The saturation field of the spin-1 Ising–Heisenberg J₁–J₂ chain with single-ion anisotropy

Each site n ∈ ℤ has a spin Sₙ of length 1 (ħ = 1), and

H = H₀ − h Sᶻ_total, with H₀ = Σₙ [SᶻₙSᶻₙ₊₁ + Sₙ·Sₙ₊₂ + 2 (Sᶻₙ)²].

Bracket h_sat, the least h at which the polarized state is a ground state.

Bounds are rounded outwards (lower ones down, upper ones up), sometimes with a tiny safety margin.

The polarized state has ⟨H₀⟩ = 2 × 1 + 2 × 1 = 4 per site. A magnon (one spin lowered by a step) of momentum k costs h + T(k), with T(k) = −6 + 2 cos 2k.

With u = cos k, h + T = h + 4u² − 8. This is h − 4 at k = 0 and h − 4 at k = π. Over all k, the largest root in h occurs at cos k = 0. Below it a magnon lowers the energy, so h_sat ≥ h₁ = 8, where h + T = 4u².

For each spin let ν = s − Sᶻ and β = S⁺/√(2s). Then, summing the quadratic form over sites, H = const + β†(h + T)β + V, with

V = Σₙ [νₙνₙ₊₁ + νₙνₙ₊₂ + (h − 2) νₙ(νₙ − 1)/2].

At h = 8, with |A|² = A†A, β†(h + T)β = Σₙ [(1/2) |S⁺ₙ + S⁺ₙ₊₂|²]. Every part is nonnegative at h₁, so h_sat = h₁ exactly.

For comparison, H is the sum of the translates of

K = (1/2) (Sᶻ₁Sᶻ₂ + Sᶻ₂Sᶻ₃) + S₁·S₃ + (2/3) [(Sᶻ₁)² + (Sᶻ₂)² + (Sᶻ₃)²] − h[(1/3) (Sᶻ₁ + Sᶻ₂ + Sᶻ₃)],

whose polarized state lies below all its states with 1, 2, 3 and 4 magnons beyond h ≈ 9.50000, 6.886, 5.257 and 3.443 respectively (no larger number needs more than the highest of these), so h_sat ≤ 9.50001. Adding to K the best terms that cancel between translates gives 8.00001.

With coupling g on (Sᶻₙ)², and 2, 3 and 4 magnons kept within spans of only 32, 16 and 10 sites, which can understate or hide their binding:

g | h₁ | reached at | from 2 to 4 magnons | best upper bound on S₁…S₅
−2 | 4 | cos k = 0 | 4.4185 (N = 2) | 4.5001
0.5 | 6.5 | cos k = 0 | not needed | 6.5001
1 | 7 | cos k = 0 | not needed | 7.0001
3 | 9 | cos k = 0 | not needed | 9.0001
4 | 10 | cos k = 0 | not needed | 10.0001
6 | 12 | cos k = 0 | not needed | 12.0001